# Selected configuration interaction with a rigorous bound on everything left out: two C–H σ bonds of methyl hydroperoxide

Methyl hydroperoxide (CH₄O₂, SMILES COO, with its heavy atoms numbered from the left). Bond lengths in Å: C–H4, C–H5 1.09. We keep 4 electrons in 4 localized RHF/cc-pVDZ orbitals, and freeze the other 22. Filled in the mean field: 1 = σ(C–H4), 2 = σ(C–H5). Empty: 3 = σ*(C–H4), 4 = σ*(C–H5). The exchange integrals (pq|pq) listed below are rounded up, to keep the repulsion positive.

H = Σ h_pq E_pq + ½ Σ (pq|rs) (E_pq E_rs − δ_qr E_ps), where E_pq = a†_p↑ a_q↑ + a†_p↓ a_q↓. It is defined by these rounded integrals, in units of 5 millihartree, with h_pq = h_qp and (pq|rs) = (qp|rs) = (rs|pq). Any others are zero.
h11 = −436, h22 = −436, h33 = −262, h44 = −262, h12 = −29, h13 = −35, h14 = −11, h23 = −11, h24 = −35, h34 = −7
(11|11) = 141, (11|22) = 82, (11|33) = 127, (11|44) = 83, (22|22) = 141, (22|33) = 83, (22|44) = 127, (33|33) = 125, (33|44) = 84, (44|44) = 125
(12|12) = 4, (13|13) = 31, (14|14) = 4, (23|23) = 4, (24|24) = 31, (34|34) = 5
(11|12) = 4, (11|14) = 1, (11|23) = 6, (11|24) = 19, (11|34) = 1, (22|12) = 4, (22|13) = 19, (22|14) = 6, (22|23) = 1, (22|34) = 1, (33|12) = 2, (33|23) = 4, (33|24) = 20, (44|12) = 2, (44|13) = 20, (44|14) = 4
(12|13) = 2, (12|14) = 3, (12|23) = 3, (12|24) = 2, (12|34) = 3, (13|14) = 1, (13|23) = −1, (13|24) = 8, (13|34) = −1, (14|23) = 3, (14|24) = −1, (14|34) = 3, (23|24) = 1, (23|34) = 3, (24|34) = −1

Proved bounds are rounded outwards, and the gaps between them come from the printed numbers. Means, estimates and other approximate numbers below are rounded one at a time, so a list of them can miss its exact total in the last digit, and one that shows as zero may just be small.

Let E be the lowest energy of 4 electrons with total spin 0. Diagonalizing H among a few configurations gives an upper bound, and second-order perturbation theory estimates what the others add. The aim is to turn that estimate into a lower bound, without using any matrix element between two of the others. Write n1 = E_11, T12 = E_12 + E_21 and so on.

## A cheap bound that depends only on the occupations

Let δn = n − (2, 2, 0, 0), and let X_pq be δn_p for p = q and T_pq for p < q. Let W = ½ Σ (pq|rs) X_pq X_rs, summed over p ≤ q and r ≤ s. Then H − W is a one-electron operator, which is h plus the mean field's Hartree potential, less its Hartree energy and the self-interaction ½ Σ (pr|rq) E_pq:
H − W = −1212 − 80 δn1 − 80 δn2 + 75.5 δn3 + 75.5 δn4 − 16 T12 − 4 T34
Completing the square on each T in W leaves a screened repulsion between the δn alone. Rounded, with its diagonal lowered until an exact Cholesky factorization shows that W − W′ is a sum of squares, it is
W′ = 58 δn1² + 58 δn2² + 52.5 δn3² + 52.5 δn4² + 87 δn1 δn2 + 107 δn1 δn3 + 88 δn1 δn4 + 88 δn2 δn3 + 107 δn2 δn4 + 89 δn3 δn4
Squaring a_p ± a_q and its adjoint shows that ±T_pq is at most n_p + n_q, at most 4 − n_p − n_q, and so at most 2. Bound each T in H − W by the first of these if the mean field puts fewer than two electrons in p and q, by the second if it puts more, and otherwise by 2. Then H ≥ M, where
M = −1212 − 64 δn1 − 64 δn2 + 71.5 δn3 + 71.5 δn4 + W′

From here on, write the occupations in a row, and measure energies from that of the mean-field determinant 2200, which is −1142. M is −70 there, so it is a poor bound by itself. But it is positive for most occupations, and only one of the 19 ways to occupy the orbitals with this spin has M ≤ 0:
2200: −70

## Completing the square on the coupling

Let P project on some chosen occupations, with all their spin couplings, and Q on the rest. Take an energy L below the M of all the rest, and let D = Q (M − L) Q and C = Q H P. Then
H − L = (D + C)† D⁻¹ (D + C) + Q (H − M) Q + [P (H − L) P − C† D⁻¹ C].
The first two terms are nonnegative, so E ≥ L whenever the small matrix in brackets is. That matrix is second-order perturbation theory, with M in its denominators in place of the true energies. In each round below, the matrix in brackets was checked to be positive in exact arithmetic, and the upper bound, which is the lowest eigenvalue of PHP rounded up, was checked too. We stop if the two bounds differ by less than 1 millihartree plus 12% of the upper bound's size. Start with P as the occupations just listed.

## Round 1

P has one state. The upper bound is 0.00, and the highest L that works is −9.60. The lowest eigenvector x of the matrix in brackets has its main weights of about 1.00 on 2200.
For the main occupations outside P, the table shows the length v of the part of Hx that has them, the mean energy H̄ of that part, and how much it lowers the energy of x in perturbation theory and in the bound. The table has up to ten of them, those for which its last column is largest.

| occupations | v | H̄ | M | v²/(H̄ − L) | v²/(M − L) |
| --- | --- | --- | --- | --- | --- |
| 2020 | 4.00 | 458.0 | 291 | 0.03 | 0.05 |
| 2011 | 1.41 | 361.0 | 237 | 0.01 | 0.01 |
| 2002 | 31.00 | 336.0 | 215 | 2.78 | 4.28 |
| 1120 | 1.41 | 342.0 | 224 | 0.01 | 0.01 |
| 1111 | 14.00 | 371.4 | 208 | 0.51 | 0.90 |
| 1102 | 1.41 | 342.0 | 224 | 0.01 | 0.01 |
| 0220 | 31.00 | 336.0 | 215 | 2.78 | 4.28 |
| 0211 | 1.41 | 361.0 | 237 | 0.01 | 0.01 |
| 0202 | 4.00 | 458.0 | 291 | 0.03 | 0.05 |

Summed over everything outside P, with unrounded values, the energy of x is lowered by about 6.17 in perturbation theory and by 9.60 in the bound.
In the table, the difference is largest for 2002, 1111 and 0220, so move those into P.

## Round 2

P has five states. The upper bound is −6.04, and the highest L that works is −6.33. The lowest eigenvector x of the matrix in brackets has its main weights of about 0.98 on 2200.

Summed over everything outside P, with unrounded values, the energy of x is lowered by about 0.20 in perturbation theory and by 0.29 in the bound.
The two bounds are now close, so stop here.

## Result

So −1148.33 ≤ E ≤ −1148.04 is proved for this Hamiltonian. The window is 0.29 wide (about 1.4 millihartree), against the 6.04 by which the upper bound lies below the mean-field determinant. Diagonalizing in floating point gives E ≈ −1148.24, which isn't part of the proof.

# The same method for 6 electrons in 5 orbitals of the molecule CH₅NOS (SMILES CSON)

The molecule CH₅NOS (SMILES CSON). Bond lengths in Å: C–S 1.82; S–O 1.65. We keep 6 electrons in 5 localized RHF/6-31G* orbitals, and freeze the other 36. Filled in the mean field: 1 = σ(S–O), 2 = σ(C–S), 3 = p(S). Empty: 4 = σ*(C–S), 5 = σ*(S–O). The exchange integrals (pq|pq) listed below are rounded up, to keep the repulsion positive.

H = Σ h_pq E_pq + ½ Σ (pq|rs) (E_pq E_rs − δ_qr E_ps), where E_pq = a†_p↑ a_q↑ + a†_p↓ a_q↓. It is defined by these rounded integrals, in units of 5 millihartree, with h_pq = h_qp and (pq|rs) = (qp|rs) = (rs|pq). Any others are zero.
h11 = −626, h22 = −548, h33 = −468, h44 = −389, h55 = −434, h12 = −23, h13 = 2, h14 = 5, h15 = −12, h24 = 47, h25 = −9, h35 = 1, h45 = 12
(11|11) = 158, (11|22) = 66, (11|33) = 74, (11|44) = 67, (11|55) = 114, (22|22) = 125, (22|33) = 79, (22|44) = 105, (22|55) = 72, (33|33) = 95, (33|44) = 74, (33|55) = 80, (44|44) = 99, (44|55) = 71, (55|55) = 101
(12|12) = 2, (13|13) = 3, (14|14) = 3, (15|15) = 29, (23|23) = 6, (24|24) = 26, (25|25) = 4, (34|34) = 5, (35|35) = 5, (45|45) = 5
(11|12) = 4, (11|13) = −1, (11|14) = 5, (11|15) = −27, (11|24) = −13, (11|25) = 5, (11|35) = −1, (11|45) = −10, (22|14) = −5, (22|15) = 10, (22|24) = 5, (22|25) = 2, (33|12) = 1, (33|14) = −1, (33|15) = 12, (33|24) = −16, (44|14) = −4, (44|15) = 8, (44|24) = 8, (44|25) = 1, (55|12) = 2, (55|14) = 2, (55|15) = −9, (55|24) = −14, (55|25) = 1, (55|45) = −3
(12|14) = −1, (12|15) = 1, (12|24) = −2, (12|25) = 2, (12|45) = −2, (13|23) = 1, (13|34) = −1, (13|35) = 3, (14|15) = −5, (14|24) = −1, (14|25) = −1, (14|45) = 1, (15|24) = −4, (15|25) = −1, (15|45) = 4, (23|34) = −4, (23|35) = 1, (24|45) = 1, (25|45) = −3, (34|35) = −1

Let E be the lowest energy of 6 electrons with total spin 0.

## A cheap bound that depends only on the occupations

Let δn = n − (2, 2, 2, 0, 0), and let X_pq be δn_p for p = q and T_pq for p < q. Let W = ½ Σ (pq|rs) X_pq X_rs, summed over p ≤ q and r ≤ s. Then H − W is a one-electron operator, which is h plus the mean field's Hartree potential, less its Hartree energy and the self-interaction ½ Σ (pr|rq) E_pq:
H − W = −2124 − 127.5 δn1 − 89.5 δn2 − 29 δn3 + 34 δn4 + 26 δn5 − 14.5 T12 + 0.5 T13 + 2 T14 − 7 T15 − 3.5 T24 + 2 T25 − T35 − 3.5 T45
Completing the square on each T in W leaves a screened repulsion between the δn alone. Rounded, with its diagonal lowered until an exact Cholesky factorization shows that W − W′ is a sum of squares, it is
W′ = 55 δn1² + 55.5 δn2² + 40 δn3² + 45 δn4² + 43.5 δn5² + 82 δn1 δn2 + 76 δn1 δn3 + 81 δn1 δn4 + 93 δn1 δn5 + 77 δn2 δn3 + 96 δn2 δn4 + 80 δn2 δn5 + 75 δn3 δn4 + 76 δn3 δn5 + 79 δn4 δn5
Squaring a_p ± a_q and its adjoint shows that ±T_pq is at most n_p + n_q, at most 4 − n_p − n_q, and so at most 2. Bound each T in H − W by the first of these if the mean field puts fewer than two electrons in p and q, by the second if it puts more, and otherwise by 2. Then H ≥ M, where
M = −2155 − 112.5 δn1 − 75 δn2 − 28.5 δn3 + 30.5 δn4 + 22.5 δn5 + W′

From here on, write the occupations in a row, and measure energies from that of the mean-field determinant 22200, which is −2052. M is −103 there, so it is a poor bound by itself. But it is positive for most occupations, and only three of the 45 ways to occupy the orbitals with this spin have M ≤ 0:
22200: −103, 22110: −34, 22101: −44.5

## Completing the square on the coupling

In each round below, the matrix in brackets was checked to be positive in exact arithmetic, and the upper bound, which is the lowest eigenvalue of PHP rounded up, was checked too. Start with P as the occupations just listed.

## Round 1

P has three states. The upper bound is −0.03, and the highest L that works is −11.12. The lowest eigenvector x of the matrix in brackets has its main weights of about 1.00 on 22200.

| occupations | v | H̄ | M | v²/(H̄ − L) | v²/(M − L) |
| --- | --- | --- | --- | --- | --- |
| 22020 | 5.00 | 198.0 | 55 | 0.12 | 0.38 |
| 22011 | 1.41 | 154.0 | 32.5 | 0.01 | 0.05 |
| 22002 | 4.97 | 158.0 | 29 | 0.15 | 0.62 |
| 21210 | 1.41 | 157.0 | 7 | 0.01 | 0.11 |
| 21201 | 1.41 | 137.0 | 13.5 | 0.01 | 0.08 |
| 20220 | 26.00 | 276.0 | 126 | 2.35 | 4.93 |
| 20202 | 4.00 | 348.0 | 168 | 0.04 | 0.09 |
| 11211 | 7.21 | 346.5 | 147.5 | 0.15 | 0.33 |
| 02211 | 7.07 | 419.0 | 214.5 | 0.12 | 0.22 |
| 02202 | 29.00 | 367.0 | 189 | 2.22 | 4.20 |

Summed over everything outside P, with unrounded values, the energy of x is lowered by about 5.23 in perturbation theory and by 11.09 in the bound.
In the table, the difference is largest for 20220 and 02202, so move those into P.

## Round 2

P has five states. The upper bound is −4.69, and the highest L that works is −6.93. The lowest eigenvector x of the matrix in brackets has its main weights of about 0.98 on 22200.

| occupations | v | H̄ | M | v²/(H̄ − L) | v²/(M − L) |
| --- | --- | --- | --- | --- | --- |
| 22020 | 4.41 | 198.0 | 55 | 0.09 | 0.31 |
| 22002 | 4.69 | 158.0 | 29 | 0.13 | 0.61 |
| 21210 | 1.66 | 157.0 | 7 | 0.02 | 0.20 |
| 21201 | 1.39 | 137.0 | 13.5 | 0.01 | 0.09 |
| 20202 | 3.34 | 348.0 | 168 | 0.03 | 0.06 |
| 12201 | 2.11 | 197.0 | 37.5 | 0.02 | 0.10 |
| 11220 | 3.63 | 324.0 | 164 | 0.04 | 0.08 |
| 11211 | 6.34 | 339.1 | 147.5 | 0.12 | 0.26 |
| 11202 | 3.38 | 284.0 | 150 | 0.04 | 0.07 |
| 02211 | 8.18 | 419.0 | 214.5 | 0.16 | 0.30 |

Summed over everything outside P, with unrounded values, the energy of x is lowered by about 0.73 in perturbation theory and by 2.23 in the bound.
In the table, the difference is largest for 22020, 22002, 21210, 11211 and 02211, so move those into P.

## Round 3

P has eleven states. The upper bound is −5.20, and the highest L that works is −5.80. The lowest eigenvector x of the matrix in brackets has its main weights of about 0.98 on 22200.

Summed over everything outside P, with unrounded values, the energy of x is lowered by about 0.23 in perturbation theory and by 0.61 in the bound.
The two bounds are now close, so stop here.

## Result

So −2057.80 ≤ E ≤ −2057.20 is proved for this Hamiltonian. The window is 0.60 wide (about 3.0 millihartree), against the 5.2 by which the upper bound lies below the mean-field determinant. Diagonalizing in floating point gives E ≈ −2057.44, which isn't part of the proof.

# The same method for 6 electrons in 5 orbitals of the molecule CH₅NOS (SMILES CSON) with its C–S bond stretched to 2.05 Å

The molecule CH₅NOS (SMILES CSON), with its C–S bond stretched from 1.82 to 2.05 Å. Bond lengths in Å: S–O 1.65. We keep 6 electrons in 5 localized RHF/6-31G* orbitals, and freeze the other 36. Filled in the mean field: 1 = σ(S–O), 2 = σ(C–S), 3 = p(S). Empty: 4 = σ*(C–S), 5 = σ*(S–O). The exchange integrals (pq|pq) listed below are rounded up, to keep the repulsion positive.

H = Σ h_pq E_pq + ½ Σ (pq|rs) (E_pq E_rs − δ_qr E_ps), where E_pq = a†_p↑ a_q↑ + a†_p↓ a_q↓. It is defined by these rounded integrals, in millihartree, with h_pq = h_qp and (pq|rs) = (qp|rs) = (rs|pq). Any others are zero.
h11 = −3101, h22 = −2467, h33 = −2298, h44 = −1896, h55 = −2144, h12 = −103, h13 = 9, h14 = 10, h15 = −53, h23 = 2, h24 = 281, h25 = −39, h34 = −1, h35 = 6, h45 = 50
(11|11) = 789, (11|22) = 318, (11|33) = 371, (11|44) = 316, (11|55) = 571, (22|22) = 542, (22|33) = 371, (22|44) = 480, (22|55) = 342, (33|33) = 475, (33|44) = 349, (33|55) = 397, (44|44) = 475, (44|55) = 333, (55|55) = 505
(12|12) = 8, (13|13) = 13, (14|14) = 11, (15|15) = 143, (23|23) = 22, (24|24) = 131, (25|25) = 15, (34|34) = 18, (35|35) = 24, (45|45) = 19
(11|12) = 19, (11|13) = −5, (11|14) = 25, (11|15) = −137, (11|23) = −1, (11|24) = −72, (11|25) = 19, (11|34) = 1, (11|35) = −4, (11|45) = −41, (22|12) = 2, (22|14) = −20, (22|15) = 48, (22|24) = 14, (22|25) = 8, (22|45) = −2, (33|12) = 7, (33|14) = −4, (33|15) = 59, (33|24) = −87, (33|25) = −1, (33|35) = 1, (33|45) = 1, (44|12) = −1, (44|14) = −16, (44|15) = 37, (44|24) = 42, (44|25) = 7, (44|45) = 2, (55|12) = 9, (55|14) = 14, (55|15) = −45, (55|24) = −80, (55|25) = 3, (55|35) = −1, (55|45) = −16
(12|14) = −5, (12|15) = 2, (12|24) = −11, (12|25) = 9, (12|45) = −9, (13|23) = 4, (13|34) = −3, (13|35) = 15, (14|15) = −22, (14|24) = −5, (14|25) = −7, (14|45) = 5, (15|24) = −20, (15|25) = −3, (15|45) = 16, (23|34) = −18, (23|35) = 4, (24|25) = 1, (24|45) = 5, (25|45) = −14, (34|35) = −3

Let E be the lowest energy of 6 electrons with total spin 0.

## A cheap bound that depends only on the occupations

Let δn = n − (2, 2, 2, 0, 0), and let X_pq be δn_p for p = q and T_pq for p < q. Let W = ½ Σ (pq|rs) X_pq X_rs, summed over p ≤ q and r ≤ s. Then H − W is a one-electron operator, which is h plus the mean field's Hartree potential, less its Hartree energy and the self-interaction ½ Σ (pr|rq) E_pq:
H − W = −10114 − 627 δn1 − 364 δn2 − 140 δn3 + 67 δn4 + 123 δn5 − 55.5 T12 + 1.5 T13 + 6.5 T14 − 36.5 T15 − 18.5 T24 + 2 T25 + T34 − 15 T45
Completing the square on each T in W leaves a screened repulsion between the δn alone. Rounded, with its diagonal lowered until an exact Cholesky factorization shows that W − W′ is a sum of squares, it is
W′ = 264 δn1² + 244.5 δn2² + 200.5 δn3² + 215 δn4² + 210.5 δn5² + 400 δn1 δn2 + 371 δn1 δn3 + 401 δn1 δn4 + 444 δn1 δn5 + 363 δn2 δn3 + 437 δn2 δn4 + 383 δn2 δn5 + 362 δn3 δn4 + 362 δn3 δn5 + 386 δn4 δn5
Squaring a_p ± a_q and its adjoint shows that ±T_pq is at most n_p + n_q, at most 4 − n_p − n_q, and so at most 2. Bound each T in H − W by the first of these if the mean field puts fewer than two electrons in p and q, by the second if it puts more, and otherwise by 2. Then H ≥ M, where
M = −10243 − 570 δn1 − 308.5 δn2 − 138.5 δn3 + 52 δn4 + 108 δn5 + W′

From here on, write the occupations in a row, and measure energies from that of the mean-field determinant 22200, which is −9772. M is −471 there, so it is a poor bound by itself. But it is positive for most occupations, and only four of the 45 ways to occupy the orbitals with this spin have M ≤ 0:
22200: −471, 22110: −227, 22101: −175.5, 21210: −88

## Completing the square on the coupling

In each round below, the matrix in brackets was checked to be positive in exact arithmetic, and the upper bound, which is the lowest eigenvalue of PHP rounded up, was checked too. Start with P as the occupations just listed.

## Round 1

P has four states. The upper bound is 0.0, and the highest L that works is −68.5. The lowest eigenvector x of the matrix in brackets has its main weights of about 1.00 on 22200.

| occupations | v | H̄ | M | v²/(H̄ − L) | v²/(M − L) |
| --- | --- | --- | --- | --- | --- |
| 22020 | 18.6 | 806 | 124 | 0.4 | 1.8 |
| 22011 | 4.3 | 653 | 131.5 | 0.0 | 0.1 |
| 22002 | 24.0 | 776 | 218 | 0.7 | 2.0 |
| 20220 | 132.0 | 981 | 340 | 16.6 | 42.7 |
| 20202 | 14.5 | 1451 | 650 | 0.1 | 0.3 |
| 11220 | 6.7 | 1351 | 604 | 0.0 | 0.1 |
| 11211 | 35.5 | 1491 | 622.5 | 0.8 | 1.8 |
| 02220 | 11.2 | 2400 | 1085 | 0.1 | 0.1 |
| 02211 | 31.2 | 1959 | 1006.5 | 0.5 | 0.9 |
| 02202 | 143.0 | 1794 | 1007 | 11.0 | 19.0 |

Summed over everything outside P, with unrounded values, the energy of x is lowered by about 30.2 in perturbation theory and by 68.8 in the bound.
In the table, the difference is largest for 20220 and 02202, so move those into P.

## Round 2

P has six states. The upper bound is −28.2, and the highest L that works is −36.5. The lowest eigenvector x of the matrix in brackets has its main weights of about 0.98 on 22200 and 0.02 on 20220.

| occupations | v | H̄ | M | v²/(H̄ − L) | v²/(M − L) |
| --- | --- | --- | --- | --- | --- |
| 22020 | 15.3 | 806 | 124 | 0.3 | 1.5 |
| 22011 | 4.2 | 653 | 131.5 | 0.0 | 0.1 |
| 22002 | 22.6 | 776 | 218 | 0.6 | 2.0 |
| 20202 | 11.4 | 1451 | 650 | 0.1 | 0.2 |
| 12201 | 11.1 | 964 | 237.5 | 0.1 | 0.4 |
| 11220 | 19.9 | 1351 | 604 | 0.3 | 0.6 |
| 11211 | 30.4 | 1424 | 622.5 | 0.6 | 1.4 |
| 11202 | 12.1 | 1283 | 720 | 0.1 | 0.2 |
| 02211 | 34.7 | 1959 | 1006.5 | 0.6 | 1.2 |
| 00222 | 29.3 | 2745 | 1826 | 0.3 | 0.5 |

Summed over everything outside P, with unrounded values, the energy of x is lowered by about 3.2 in perturbation theory and by 8.2 in the bound.
In the table, the difference is largest for 22020, 22002, 12201, 11220, 11211 and 02211, so move those into P.

## Round 3

P has 13 states. The upper bound is −30.7, and the highest L that works is −32.0. The lowest eigenvector x of the matrix in brackets has its main weights of about 0.97 on 22200 and 0.02 on 20220.

Summed over everything outside P, with unrounded values, the energy of x is lowered by about 0.7 in perturbation theory and by 1.2 in the bound.
The two bounds are now close, so stop here.

## Result

So −9804.0 ≤ E ≤ −9802.7 is proved for this Hamiltonian. The window is 1.3 millihartree wide, against the 30.7 by which the upper bound lies below the mean-field determinant. Diagonalizing in floating point gives E ≈ −9803.4, which isn't part of the proof.

# The same method for 6 electrons in 5 orbitals of the molecule CH₅NOS (SMILES CSON) with its C–S bond stretched to 2.75 Å

The molecule CH₅NOS (SMILES CSON), with its C–S bond stretched from 1.82 to 2.75 Å. Bond lengths in Å: S–O 1.65. We keep 6 electrons in 5 localized RHF/6-31G* orbitals, and freeze the other 36. Filled in the mean field: 1 = σ(S–O), 2 = σ(C–S), 3 = p(S). Empty: 4 = σ*(C–S), 5 = σ*(S–O). The exchange integrals (pq|pq) listed below are rounded up, to keep the repulsion positive.

H = Σ h_pq E_pq + ½ Σ (pq|rs) (E_pq E_rs − δ_qr E_ps), where E_pq = a†_p↑ a_q↑ + a†_p↓ a_q↓. It is defined by these rounded integrals, in units of 5 millihartree, with h_pq = h_qp and (pq|rs) = (qp|rs) = (rs|pq). Any others are zero.
h11 = −610, h22 = −401, h33 = −444, h44 = −339, h55 = −417, h12 = −14, h13 = 2, h14 = −3, h15 = −7, h24 = 74, h25 = −5, h35 = 1, h45 = 6
(11|11) = 158, (11|22) = 58, (11|33) = 74, (11|44) = 55, (11|55) = 115, (22|22) = 80, (22|33) = 67, (22|44) = 77, (22|55) = 62, (33|33) = 95, (33|44) = 59, (33|55) = 79, (44|44) = 85, (44|55) = 57, (55|55) = 101
(12|12) = 2, (13|13) = 3, (14|14) = 2, (15|15) = 29, (23|23) = 4, (24|24) = 28, (25|25) = 3, (34|34) = 3, (35|35) = 5, (45|45) = 3
(11|12) = 3, (11|13) = −1, (11|14) = 4, (11|15) = −28, (11|24) = −17, (11|25) = 2, (11|35) = −1, (11|45) = −5, (22|12) = 1, (22|14) = −2, (22|15) = 8, (22|24) = −1, (22|25) = 1, (33|12) = 1, (33|15) = 12, (33|24) = −21, (44|14) = −2, (44|15) = 5, (44|24) = 11, (44|25) = 1, (55|12) = 2, (55|14) = 3, (55|15) = −9, (55|24) = −19, (55|45) = −2
(12|14) = −1, (12|24) = −2, (12|25) = 2, (12|45) = −2, (13|35) = 3, (14|15) = −3, (14|24) = −1, (14|25) = −1, (14|45) = 1, (15|24) = −4, (15|45) = 2, (23|34) = −3, (24|45) = 1, (25|45) = −2

Let E be the lowest energy of 6 electrons with total spin 0.

## A cheap bound that depends only on the occupations

Let δn = n − (2, 2, 2, 0, 0), and let X_pq be δn_p for p = q and T_pq for p < q. Let W = ½ Σ (pq|rs) X_pq X_rs, summed over p ≤ q and r ≤ s. Then H − W is a one-electron operator, which is h plus the mean field's Hartree potential, less its Hartree energy and the self-interaction ½ Σ (pr|rq) E_pq:
H − W = −1869 − 127 δn1 − 49.5 δn2 − 27 δn3 − 17.5 δn4 + 24.5 δn5 − 5.5 T12 + 0.5 T13 − 7.5 T15 − 6 T24 − T35 − 1.5 T45
Completing the square on each T in W leaves a screened repulsion between the δn alone. Rounded, with its diagonal lowered until an exact Cholesky factorization shows that W − W′ is a sum of squares, it is
W′ = 55 δn1² + 37.5 δn2² + 37 δn3² + 38.5 δn4² + 39 δn5² + 66 δn1 δn2 + 71 δn1 δn3 + 68 δn1 δn4 + 89 δn1 δn5 + 64 δn2 δn3 + 75 δn2 δn4 + 65 δn2 δn5 + 65 δn3 δn4 + 69 δn3 δn5 + 68 δn4 δn5
Squaring a_p ± a_q and its adjoint shows that ±T_pq is at most n_p + n_q, at most 4 − n_p − n_q, and so at most 2. Bound each T in H − W by the first of these if the mean field puts fewer than two electrons in p and q, by the second if it puts more, and otherwise by 2. Then H ≥ M, where
M = −1898 − 121 δn1 − 44 δn2 − 26.5 δn3 − 19 δn4 + 23 δn5 + W′

From here on, write the occupations in a row, and measure energies from that of the mean-field determinant 22200, which is −1799. M is −99 there, so it is a poor bound by itself. But it is positive for most occupations, and only ten of the 45 ways to occupy the orbitals with this spin have M ≤ 0:
22200: −99, 22110: −81, 22101: −42.5, 22020: −42, 22011: −16.5, 21210: −73, 21201: −20.5, 21120: −54, 21111: −14.5, 20220: −45

## Completing the square on the coupling

In each round below, the matrix in brackets was checked to be positive in exact arithmetic, and the upper bound, which is the lowest eigenvalue of PHP rounded up, was checked too. Start with P as the occupations just listed.

## Round 1

P has eleven states. The upper bound is −8.49, and the highest L that works is −13.74. The lowest eigenvector x of the matrix in brackets has its main weights of about 0.91 on 22200 and 0.08 on 20220.

| occupations | v | H̄ | M | v²/(H̄ − L) | v²/(M − L) |
| --- | --- | --- | --- | --- | --- |
| 22002 | 4.70 | 154.0 | 28 | 0.13 | 0.53 |
| 20202 | 1.85 | 209.0 | 81 | 0.02 | 0.04 |
| 20121 | 1.71 | 155.0 | 15.5 | 0.02 | 0.10 |
| 12210 | 1.86 | 152.0 | 28.5 | 0.02 | 0.08 |
| 11220 | 4.60 | 201.0 | 54.5 | 0.10 | 0.31 |
| 11211 | 5.82 | 234.9 | 77 | 0.14 | 0.37 |
| 10221 | 1.70 | 277.0 | 106 | 0.01 | 0.02 |
| 02211 | 4.07 | 363.0 | 198.5 | 0.04 | 0.08 |
| 02202 | 27.67 | 359.0 | 209 | 2.05 | 3.44 |
| 00222 | 8.45 | 438.0 | 267 | 0.16 | 0.25 |

Summed over everything outside P, with unrounded values, the energy of x is lowered by about 2.72 in perturbation theory and by 5.29 in the bound.
In the table, the difference is largest for 22002 and 02202, so move those into P.

## Round 2

P has 13 states. The upper bound is −10.69, and the highest L that works is −12.26. The lowest eigenvector x of the matrix in brackets has its main weights of about 0.90 on 22200 and 0.09 on 20220.

| occupations | v | H̄ | M | v²/(H̄ − L) | v²/(M − L) |
| --- | --- | --- | --- | --- | --- |
| 20202 | 1.52 | 209.0 | 81 | 0.01 | 0.02 |
| 20121 | 1.95 | 155.0 | 15.5 | 0.02 | 0.14 |
| 20022 | 2.35 | 251.0 | 90 | 0.02 | 0.05 |
| 12210 | 2.08 | 152.0 | 28.5 | 0.03 | 0.11 |
| 12201 | 2.45 | 194.0 | 50 | 0.03 | 0.10 |
| 11220 | 4.67 | 201.0 | 54.5 | 0.10 | 0.33 |
| 11211 | 5.51 | 226.1 | 77 | 0.13 | 0.34 |
| 10221 | 1.71 | 277.0 | 106 | 0.01 | 0.02 |
| 02211 | 4.47 | 363.0 | 198.5 | 0.05 | 0.09 |
| 00222 | 10.91 | 438.0 | 267 | 0.26 | 0.43 |

Summed over everything outside P, with unrounded values, the energy of x is lowered by about 0.69 in perturbation theory and by 1.69 in the bound.
In the table, the difference is largest for 20121, 12210, 12201, 11220, 11211 and 00222, so move those into P.

## Round 3

P has 20 states. The upper bound is −11.21, and the highest L that works is −11.54. The lowest eigenvector x of the matrix in brackets has its main weights of about 0.90 on 22200 and 0.09 on 20220.

Summed over everything outside P, with unrounded values, the energy of x is lowered by about 0.15 in perturbation theory and by 0.35 in the bound.
The two bounds are now close, so stop here.

## Result

So −1810.54 ≤ E ≤ −1810.21 is proved for this Hamiltonian. The window is 0.33 wide (about 1.7 millihartree), against the 11.21 by which the upper bound lies below the mean-field determinant. Diagonalizing in floating point gives E ≈ −1810.35, which isn't part of the proof.